Building Bazley's bound for ¹Σ⁺, ³Σ⁺ and ³Π in BHeH⁶⁺ (line with spacings R and 3R/2, R = 1 bohr)

Two electrons move in the continuum around fixed nuclei: H, B and He lie on a line in that order, with spacings R and 3R/2, where R = 1. In atomic units Ĥ = h₁ + h₂ + 1/r₁₂, with h = −∇²/2 − 1/r_H − 5/r_B − 2/r_He. Energies omit the nuclear repulsion, 5/1 + 10/1.5 + 2/2.5 ≈ 12.467. The point group is C∞v, of whose rotations about the z axis only multiples of 45° are used to sort the states. In each of the sectors ¹Σ⁺ (totally symmetric), ³Σ⁺ and ³Π (transforming like x), the levels are E₀ ≤ E₁ ≤ …, with each multiplet counted once. Which configurations carry the lower bound on E₀?

Bounds are rounded outwards (lower ones down, upper ones up). Gaps and percentages come from the printed numbers.

The states of h below −1.55 are counted by the eigenvalues above 1 of its Birman–Schwinger kernel. Expanding that in 1950 Sturmians, with a bound on the rest, shows that eigenvalue number 31 is at most 0.968, so there are only 30: 10×σ + 6×π + 3×δ + φ. Gaussian orbitals |i⟩ approximate those, and 6×σ + 3×π + δ more, marked °, allow for correlation. Bounds on their residuals prove h ≥ Σ eᵢ|i⟩⟨i| − 1.55(1 − P), where P projects on all 44. These are the main ones used below, with their radius about the centre of charge, their mean inverse distance from each kind of centre (which shows where they sit) and their e:

orbital | √⟨r²⟩ | ⟨1/r_H⟩ | ⟨1/r_B⟩ | ⟨1/r_He⟩ | e
1σ | 0.428 | 1.00 | 5.00 | 0.67 | −14.843
2σ | 1.10 | 0.64 | 1.05 | 1.61 | −6.166
3σ | 1.26 | 1.56 | 1.34 | 0.60 | −5.483
1π | 1.02 | 0.81 | 1.34 | 0.63 | −5.155
4σ | 1.3 | 0.59 | 1.07 | 1.40 | −4.268
2π | 1.6 | 0.60 | 0.72 | 0.76 | −3.260
5σ | 1.9 | 0.77 | 0.75 | 0.63 | −3.108
3π | 2.2 | 0.58 | 0.70 | 0.43 | −2.707
6σ | 2.4 | 0.70 | 0.71 | 0.39 | −2.690
9σ | 3.4 | 0.41 | 0.42 | 0.38 | −1.789
6π | 3.7 | 0.37 | 0.42 | 0.29 | −1.633
10σ | 3.9 | 0.43 | 0.43 | 0.26 | −1.610
12σ° | 1.9 | 0.82 | 1.23 | 0.68 | −0.792
7π° | 2.0 | 0.79 | 0.97 | 0.59 | −0.709
14σ° | 1.9 | 1.07 | 1.49 | 0.83 | −0.115
9π° | 0.98 | 0.93 | 2.91 | 0.70 | 1.213
16σ° | 0.73 | 1.09 | 6.72 | 0.75 | 7.298

Without repulsion a configuration has its bare energy, the sum of its e. A state with an electron outside P is only known to lie above −14.843 − 1.55 = −16.393, a ceiling on every bound from these orbitals. Bazley's projection restores part of the repulsion: by Cauchy–Schwarz, 1/r₁₂ is at least the operator that is (Q r₁₂ Q)⁻¹ on a set Q of configurations and 0 elsewhere, so that replacement lowers every level. A bound is set either by an eigenvalue of the matrix inside Q or by something left outside. Q starts from the lowest configuration. Each later step adds the lowest one outside if that holds the bound down, and otherwise the one that gains most at that step. The first few give a certificate: with their bare energies D on a diagonal and a rounded matrix M ≥ Q r₁₂ Q, completing squares in D + M⁻¹ − x leaves as many negative ones as there are eigenvalues below x. That is done with the exact M⁻¹ and shown rounded, without terms under 0.0005, and rounding M and x can leave it a little below the table's row for the same configurations. The conclusions use each table's last row, and not these short certificates.

¹Σ⁺ has 16·17/2 (σ⊗σ) + 9·10/2 (π⊗π) + 4·5/2 (δ⊗δ) + 1·2/2 (φ⊗φ) = 192 configurations. From above, 128 correlated Gaussians give −26.7009, which leaves 2.9851 to recover from bare (1σ)².

added to Q | its bare energy | bound set by | E₀ ≥ | recovered
(1σ)² | −14.843 − 14.843 = −29.686 | Q's matrix | −27.400 | 76.6%
1σ 3σ | −14.843 − 5.483 = −20.326 | Q's matrix | −27.349 | 78.3%
1σ 16σ° | −14.843 + 7.298 = −7.545 | Q's matrix | −27.303 | 79.8%
1σ 4σ | −14.843 − 4.268 = −19.111 | Q's matrix | −27.274 | 80.8%
1σ 14σ° | −14.843 − 0.115 = −14.958 | Q's matrix | −27.253 | 81.5%
1σ 6σ | −14.843 − 2.690 = −17.533 | Q's matrix | −27.222 | 82.5%
1σ 10σ | −14.843 − 1.610 = −16.453 | Q's matrix | −27.193 | 83.5%
all 192 |  | Q's matrix | −26.954 | 91.5%

For the first three, with x = −27.307:

rows of M | rows of M⁻¹, to four decimals | diagonal of D + M⁻¹ − x
0.438  −0.108  −0.068 | 2.3919  0.2550  0.2958 | 0.0129
−0.108  1.079  −0.057 | 0.2550  0.9587  0.1202 | 7.9397
−0.068  −0.057  0.599 | 0.2958  0.1202  1.7145 | 21.4765

The quadratic form is about 21.476(v₃ + 0.014v₁ + 0.006v₂)² + 7.939(v₂ + 0.032v₁)² + 0.0008v₁². Outside Q nothing is below 1σ 2σ at −21.009, so E₀ ≥ −27.307, against the table's −27.303.

³Σ⁺ has 16·15/2 (σ⊗σ) + 9·8/2 (π⊗π) + 4·3/2 (δ⊗δ) = 162 configurations. From above, 256 correlated Gaussians give −20.1081, which leaves 0.9009 to recover from bare 1σ 2σ.

added to Q | its bare energy | bound set by | E₀ ≥ | recovered
1σ 2σ | −14.843 − 6.166 = −21.009 | 1σ 3σ | −20.326 | 75.8%
1σ 3σ | −14.843 − 5.483 = −20.326 | Q's matrix | −20.204 | 89.4%
1σ 4σ | −14.843 − 4.268 = −19.111 | Q's matrix | −20.182 | 91.8%
1σ 5σ | −14.843 − 3.108 = −17.951 | Q's matrix | −20.165 | 93.7%
2σ 3σ | −6.166 − 5.483 = −11.649 | Q's matrix | −20.160 | 94.2%
1σ 9σ | −14.843 − 1.789 = −16.632 | Q's matrix | −20.156 | 94.7%
1σ 12σ° | −14.843 − 0.792 = −15.635 | Q's matrix | −20.152 | 95.1%
all 162 |  | Q's matrix | −20.122 | 98.5%

For the first three, with x = −20.183:

rows of M | rows of M⁻¹, to four decimals | diagonal of D + M⁻¹ − x
1.241  −0.129  −0.283 | 0.8542  0.0917  0.1706 | 0.0282
−0.129  1.114  0.047 | 0.0917  0.9088  −0.0120 | 0.7658
−0.283  0.047  1.392 | 0.1706  −0.0120  0.7535 | 1.8255

The quadratic form is about 1.825(v₃ + 0.093v₁ − 0.007v₂)² + 0.766(v₂ + 0.121v₁)² + 0.0010v₁². Outside Q nothing is below 1σ 5σ at −17.951, so E₀ ≥ −20.183, against the table's −20.182.

³Π has 16·9 (σ⊗π) + 9·4 (π⊗δ) + 4·1 (δ⊗φ) = 184 configurations. From above, 256 correlated Gaussians give −18.8568, which leaves 1.1412 to recover from bare 1σ 1π.

added to Q | its bare energy | bound set by | E₀ ≥ | recovered
1σ 1π | −14.843 − 5.155 = −19.998 | Q's matrix | −19.003 | 87.2%
1σ 3π | −14.843 − 2.707 = −17.550 | Q's matrix | −18.973 | 89.8%
1σ 9π° | −14.843 + 1.213 = −13.630 | Q's matrix | −18.965 | 90.5%
1σ 6π | −14.843 − 1.633 = −16.476 | Q's matrix | −18.954 | 91.5%
1σ 7π° | −14.843 − 0.709 = −15.552 | Q's matrix | −18.941 | 92.6%
3σ 1π | −5.483 − 5.155 = −10.638 | Q's matrix | −18.936 | 93.1%
1σ 2π | −14.843 − 3.260 = −18.103 | Q's matrix | −18.931 | 93.5%
all 184 |  | Q's matrix | −18.878 | 98.1%

For the first three, with x = −18.966:

rows of M | rows of M⁻¹, to four decimals | diagonal of D + M⁻¹ − x
1.006  −0.285  −0.068 | 1.0475  0.1594  0.1226 | 0.0155
−0.285  2.001  −0.166 | 0.1594  0.5328  0.1246 | 1.9488
−0.068  −0.166  0.797 | 0.1226  0.1246  1.2911 | 6.6271

The quadratic form is about 6.627(v₃ + 0.018v₁ + 0.019v₂)² + 1.946(v₂ + 0.081v₁)² + 0.0005v₁². Outside Q nothing is below 1σ 2π at −18.103, so E₀ ≥ −18.966, against the table's −18.965.

Taking out of the full Q every configuration with an orbital of one symmetry lowers the bounds by:

orbitals | ¹Σ⁺ | ³Σ⁺ | ³Π
σ | 2.732 (to bare (1σ)²) | 0.887 (to bare 1σ 2σ) | 1.120 (to bare 1σ 1π)
π | 0.075 | 0.007 | 1.120 (to bare 1σ 1π)
δ | 0.001 | under 0.001 | 0.012
φ | under 0.001 | unused | under 0.001

The full bounds took 28 s. In the vector that attains each (uncertified), the slack comes from the projected repulsion and from replacing h by e. Those two parts reach from the unrounded bound up to that vector's own true energy, and so need not add up to the gap to the Gaussians' upper bound. That gap is also given relative to the ionization energy (the ion's ground energy, from a separate trial function, less this level's upper bound: −14.834 + 26.700 = 11.866 for ¹Σ⁺, −14.834 + 20.108 = 5.274 for ³Σ⁺, −14.834 + 18.856 = 4.022 for ³Π).

sector | leading weights | true − projected repulsion | ⟨h₁ + h₂⟩ − bare | gap
¹Σ⁺ | (1σ)² 0.993, 1σ 3σ 0.0027 | 2.8909 − 2.6441 = 0.2468 | 0.0241 | 0.2531 (2.1%)
³Σ⁺ | 1σ 2σ 0.963, 1σ 3σ 0.019, 1σ 4σ 0.013 | 0.8384 − 0.8343 = 0.0041 | 0.0107 | 0.0139 (0.26%)
³Π | 1σ 1π 0.979, 1σ 3π 0.013, 1σ 2π 0.0040 | 1.0728 − 1.0614 = 0.0114 | 0.0128 | 0.0212 (0.53%)